20 strictly correlated electrons in a super-Gaussian cloud with a Gaussian core

In continuous three-dimensional space, 20 electrons have a density ρ that is the sum of a part ∝ exp(−r²), holding 0.5, and a part ∝ exp(−r³/125), holding 19.5. Pairs at distance d repel with w = exp(−d/5)/d. V is the least mean repulsion of any plan, a joint distribution of the 20 positions with density ρ.

Bounds on V are rounded outwards (lower ones down, upper ones up), and percentages come from the printed numbers unless stated otherwise.

A first bound uses only ∫r²ρ ≈ 0.5·1.5 + 19.5·22.6 ≈ 441. As Σ_{i<j} d² = 20Σ|r_i|² − |Σr_i|², the mean d² of the 190 pairs is at most (2/19)·441 ≈ 46.4, and since w is falling and convex in d², V is at least 190 times w at that d²: V ≥ 7.1.

Upper bounds. The mean number N(r) within r is 1, 2, … at r = 1.57, 2.16, 2.58, 2.91, 3.20, 3.46, 3.70, 3.93, 4.15, 4.37, 4.59, 4.81, 5.04, 5.28, 5.54, 5.83, 6.16, 6.58, 7.19. Cut ρ into 2000 thin shells of equal weight, deal them into 100 equally likely configurations, optimize each one's angles and rotate it at random. Placing electrons at N(r) = t, 1 + t, 2 + t, … for 0 < t < 1 gives V ≤ 11.7812, the zigzag t, 2 − t, 2 + t, 4 − t, 4 + t, … gives 11.7571, and annealing the deal gives 11.7485 (26 s).

Lower bounds. Suppose w ≥ g = u(r) + u(r′) + Σ_{l≤L} K_l(r, r′) P_l(cos θ) at all radii and mutual angles θ, where each kernel K_l is positive semidefinite. Summed over all pairs and self-pairs, its term is a sum of squared multipole moments, which average at least those of ρ (zero for l > 0). So V ≥ 19∫ρu + ½∬ρρK₀ − ½Σ∫ρK_l(r, r). A semidefinite program finds g in 20 radial splines, and interval arithmetic checks it everywhere, lowering it slightly where needed. Gaps to the best plan are relative to its repulsion:
L | unknowns | V ≥ | gap | time | g at r = r′ = 4.4
0 | 210 | 5.2421 | 55% | 4 s | 0.0196
1 | 420 | 9.6116 | 18% | 8 s | 0.0460 + 0.0441 cos θ
2 | 630 | 10.8718 | 7.5% | 9 s | 0.0576 + 0.0637 cos θ + 0.0256 P₂
3 | 840 | 11.5164 | 2.0% | 10 s | 0.0669 + 0.0824 cos θ + 0.0473 P₂ + 0.0193 P₃
4 | 1050 | 11.6832 | 0.56% | 11 s | 0.0716 + 0.0922 cos θ + 0.0604 P₂ + 0.0299 P₃ + 0.0096 P₄
6 | 1470 | 11.7208 | 0.24% | 17 s | 0.0742 + 0.0975 cos θ + 0.0680 P₂ + 0.0370 P₃ + 0.0154 P₄ + 0.0039 P₅ + 0.0001 P₆
8 | 1890 | 11.7214 | 0.23% | 29 s | 0.0743 + 0.0976 cos θ + 0.0682 P₂ + 0.0371 P₃ + 0.0155 P₄ + 0.0039 P₅ + 0.0001 P₆ + 0.0001 P₈
Terms of g under 0.00005 in size are left out.

So 11.7214 ≤ V ≤ 11.7485. What follows is uncertified. In the best plan, multipole fluctuations account for 5% of the unrounded gap (l = 2), 4% (l = 3), 7% (l = 4) and 6% (l = 5). The rest is any other l, w − g on the plan's pairs, and discretization.

The bound's derivative approximates the Kantorovich potential v = δV/δρ; a trap −v would balance the repulsion. The last three columns are averages over the best plan, for an electron at r and for the count within r:
r | N(r) | ρ | v − v(8.3) | outward force | distance to nearest neighbour | count's variance
0.78 | 0.20 | 0.086 | 1.87 | 0.14 | 2.8 | 0.2
1.2 | 0.56 | 0.058 | 1.80 | 0.20 | 2.8 | 0.2
2.5 | 2.79 | 0.033 | 1.46 | 0.31 | 3.0 | 0.7
3.1 | 4.63 | 0.029 | 1.27 | 0.33 | 3.2 | 0.8
3.7 | 7.00 | 0.025 | 1.07 | 0.33 | 3.3 | 1.5
4.1 | 8.76 | 0.021 | 0.941 | 0.33 | 3.4 | 1.3
4.6 | 11.05 | 0.017 | 0.782 | 0.31 | 3.5 | 0.3
5.1 | 13.25 | 0.013 | 0.634 | 0.28 | 3.9 | 0.8
5.6 | 15.21 | 0.0091 | 0.499 | 0.26 | 3.9 | 0.6
6.3 | 17.36 | 0.0050 | 0.333 | 0.22 | 4.3 | 0.7
7.6 | 19.42 | 0.0011 | 0.0957 | 0.15 | 5.3 | 0.3
8.3 | 19.80 | 0.00038 | 0 | 0.12 | 5.3 | 0.2

How closely the rounded series for g follow w at r = r′ = 4.4:
θ | w | L = 1 | L = 2 | L = 4 | L = 8
15° | 0.6919 | 0.0886 | 0.1422 | 0.2456 | 0.2726
30° | 0.2784 | 0.0842 | 0.1288 | 0.1991 | 0.2129
45° | 0.1514 | 0.0772 | 0.1090 | 0.1427 | 0.1461
60° | 0.0943 | 0.0681 | 0.0863 | 0.0943 | 0.0942
75° | 0.0639 | 0.0574 | 0.0639 | 0.0624 | 0.0631
90° | 0.0463 | 0.0460 | 0.0448 | 0.0450 | 0.0460
105° | 0.0355 | 0.0346 | 0.0309 | 0.0353 | 0.0355
120° | 0.0286 | 0.0240 | 0.0226 | 0.0283 | 0.0284
150° | 0.0215 | 0.0078 | 0.0184 | 0.0200 | 0.0215
180° | 0.0196 | 0.0019 | 0.0195 | 0.0195 | 0.0196

Each program's dual is a relaxed pair distribution. In any plan 20 + 2⟨Σ_{i<j} P_l(cos θ)⟩ is a mean square, but these distributions need to keep it nonnegative only for l ≤ L:
l | L = 1 | L = 2 | L = 4 | L = 8 | plan
1 | 0.4 | 0.02 | 0.2 | 0.2 | 0.2
2 | −165 | 1.6 | 0.2 | 0.3 | 0.4
3 | 47 | −163 | 3 | 2.3 | 3
4 | 153 | 149 | 6 | 7 | 6
5 | −13 | 11 | −50 | 1.9 | 2.5
6 | −83 | 122 | 119 | 23 | 28